Bounds on ground-state correlations in the Hubbard model on the zigzag ladder at n = 1

Spin-½ electrons move on an infinite one-dimensional lattice. The bonds are of two types:
  α (first neighbours): j–(j+1), with t = 1
  β (second neighbours): j–(j+2), with t = 0.8
Each site has four bonds.

  H = −Σ_bonds t T_ij + Σ_sites U d_i,

with T_ij = Σ_σ (c†_iσ c_jσ + h.c.), n_i = n_i↑ + n_i↓ and d_i = n_i↑ n_i↓. Here U = 3. There is n = 1 electron per site, and e is the ground-state energy per site. What can be proved about ⟨d_0⟩ and ⟨S_0·S_1⟩, with S_i the spin at i, and about other local means, in any ground state averaged over the translations and point symmetries of H?

Bounds and proved ranges are rounded outwards (lower ends down, upper ends up), and a tiny safety margin can shift even round values. Percentages and ratios come from the printed numbers.

Averaging also over spin rotations changes none of the means bounded here. The state's expectation values (moments) have the given density, and obey four more kinds of constraint. Minimizing and maximizing a mean over all symmetric moments that do so is a semidefinite program, whose dual certifies the range.

Positivity: ⟨O†O⟩ ≥ 0 for every O on one bond, and for all linear combinations of the following. Operators are taken from windows: those of radius 0 and 1, counted in bonds, around the sites 0 1 2 3 hold 4 and 8 sites. The largest supplies c_i; b_i. That of radius 0 supplies S_i; {n_i, n_i²}; c_i c_i; c†_i c_j; c_i c_j; ñ_i c_j; S_i c_j; c†_i c_j c_j; S_i S_j; c†_i c_j c_k; S_i c_l. Here a pair i, j is a bond; a triple i, j, k is any three connected sites; l is two bonds from i; ñ_i = n_i − 1; b_iσ = (2n_i,−σ − 1)c_iσ. Adjoints and all spin components are included. Positivity is also imposed for all O on the sites 0 1 2, 0 1 3 and 0 2 4. These involve 362 moments and give e ≥ −0.911.

Energy: a ground state lies below every trial state. Uncorrelated sites, filled at random so as to minimize just the on-site terms, have energy 0. A Hartree–Fock state in a quadrupled cell (local spins up to 0.23, hardly any net spin) gives e ≤ −0.694. Matrix-product states of bond dimension 16, 40 and 100 give e ≤ −0.758, −0.781 and −0.790. So the moments' energy is held below −0.790.

Stationarity: ⟨[H, O]⟩ = 0 for every number-conserving O. A search among O of low degree gave 14 independent equations with no new moments, raising the bound to −0.910. Examples follow. We write P_ij = c†_i↑ c†_i↓ c_j↓ c_j↑ + h.c., X_ij = Σ_σ (c†_iσ c_jσ + h.c.) n_i,−σ, Y_ij = Σ_σ (c†_iσ c_jσ + h.c.)(n_i,−σ − n_j,−σ)², S_ij = ½ c†_i σ c_j + h.c. (σ being the Pauli matrices) and R_kij = c†_k↑ c†_k↓ (c_i↓ c_j↑ + c_j↓ c_i↑) + h.c.
O = Σ_σ n_i,−σ c†_iσ c_jσ − h.c., with i = 4, j = 2, gives after merging equivalent terms
  3.2⟨d_2⟩ + ⟨X_23⟩ − 0.8⟨n_2 n_4⟩ + 3.2⟨S_2·S_4⟩ + 1.6⟨P_24⟩ + 1.5⟨Y_24⟩ + ⟨X_14⟩ + 0.8⟨X_04⟩ − 0.5⟨n_2 T_34⟩ + 2⟨S_2·S_34⟩ + ⟨R_234⟩ − 0.5⟨n_4 T_25⟩ + 2⟨S_4·S_25⟩ + ⟨R_425⟩ − 0.4⟨n_4 T_26⟩ + 1.6⟨S_4·S_26⟩ + 0.8⟨R_426⟩ = 0.
Without stationarity, the moments found at the lowest and highest ⟨d_0⟩ make it −0.76 and 0.90.
O = Σ_σ n_i,−σ c†_iσ c_jσ − h.c., with i = 3, j = 2, gives after merging equivalent terms
  4⟨d_2⟩ − ⟨n_2 n_3⟩ + 4⟨S_2·S_3⟩ + 2⟨P_23⟩ + 0.8⟨X_23⟩ + 1.5⟨Y_23⟩ + ⟨X_13⟩ + 0.8⟨X_03⟩ − 0.4⟨n_1 T_23⟩ − 0.5⟨n_2 T_13⟩ + 1.6⟨S_1·S_23⟩ + 2⟨S_2·S_13⟩ + 0.8⟨R_123⟩ + ⟨R_213⟩ − 0.4⟨n_3 T_25⟩ + 1.6⟨S_3·S_25⟩ + 0.8⟨R_325⟩ = 0.
Without stationarity, the moments found at the lowest and highest ⟨d_0⟩ make it −0.70 and 0.56.

Stability: the state is a ground state of H − μN for some chemical potential μ, so ⟨O†[H − μN, O]⟩ ≥ 0. This is imposed for linear combinations of one-site operators from the window of radius 0. Since μ is unknown, they have to conserve N. For Hermitian O it is the sum rule ⟨[O, [H, O]]⟩ ≥ 0:
  O = d_0 gives 2⟨X_01⟩ + 1.6⟨X_02⟩ ≥ 0;
  O = n_0 gives 2⟨T_01⟩ + 1.6⟨T_02⟩ ≥ 0.

The table has the proved ranges as constraints are added, and then as some are weakened again.
constraints | ⟨d_0⟩ | ⟨S_0·S_1⟩ | seconds
single bonds and energy | 0.006 to 0.451 | −0.741 to 0.229 | 0.1
positivity and energy | 0.071 to 0.239 | −0.300 to 0.044 | 2
+ stationarity | 0.099 to 0.220 | −0.283 to 0.041 | 2
+ stability | 0.099 to 0.220 | −0.283 to 0.041 | 2
all four, with the mean-field ceiling −0.694 | 0.079 to 0.243 | −0.345 to 0.075 | 2
no energy ceiling | 0.000 to 0.501 | −0.371 to 0.250 | 2
no energy ceiling and no stability | 0.000 to 0.501 | −0.371 to 0.250 | 2
For ⟨d_0⟩, stationarity narrows the range by 28%. With no ceiling it is 4.1 times as wide. For ⟨S_0·S_1⟩, stationarity narrows the range by 5.8%. With no ceiling it is 1.9 times as wide.

With all constraints, the proved ranges are these, beside uncertified values.
mean | bonds apart | proved range | best trial state | mean field
⟨d_0⟩ | 0 | 0.099 to 0.220 | 0.164 | 0.198
⟨T_01⟩ | 1 | 0.309 to 1.070 | 0.740 | 0.731
⟨T_02⟩ | 1 | 0.185 to 1.131 | 0.679 | 0.698
⟨T_03⟩ | 2 | −0.763 to −0.010 | −0.471 | −0.440
⟨S_0·S_1⟩ | 1 | −0.283 to 0.041 | −0.082 | −0.052
⟨S_0·S_2⟩ | 1 | −0.370 to 0.082 | −0.087 | −0.095
⟨S_0·S_3⟩ | 2 | −0.309 to 0.143 | −0.049 | −0.016
⟨n_0 n_2⟩ | 1 | 0.821 to 1.053 | 0.952 | 0.928
⟨n_0 n_1⟩ | 1 | 0.857 to 1.040 | 0.940 | 0.923
⟨n_0 n_3⟩ | 2 | 0.772 to 1.151 | 0.978 | 0.965
⟨P_02⟩ | 1 | −0.043 to 0.153 | 0.038 | 0.050
⟨P_01⟩ | 1 | −0.030 to 0.122 | 0.049 | 0.066
⟨P_03⟩ | 2 | −0.177 to 0.181 | 0.005 | 0.014

The sign of the spin correlation is left open for ⟨S_0·S_1⟩, ⟨S_0·S_2⟩ and ⟨S_0·S_3⟩. The ranges exclude none of the mean-field values. The energy itself is known to 15% of the 0.790 gained over the uncorrelated sites: −0.910 ≤ e ≤ −0.790.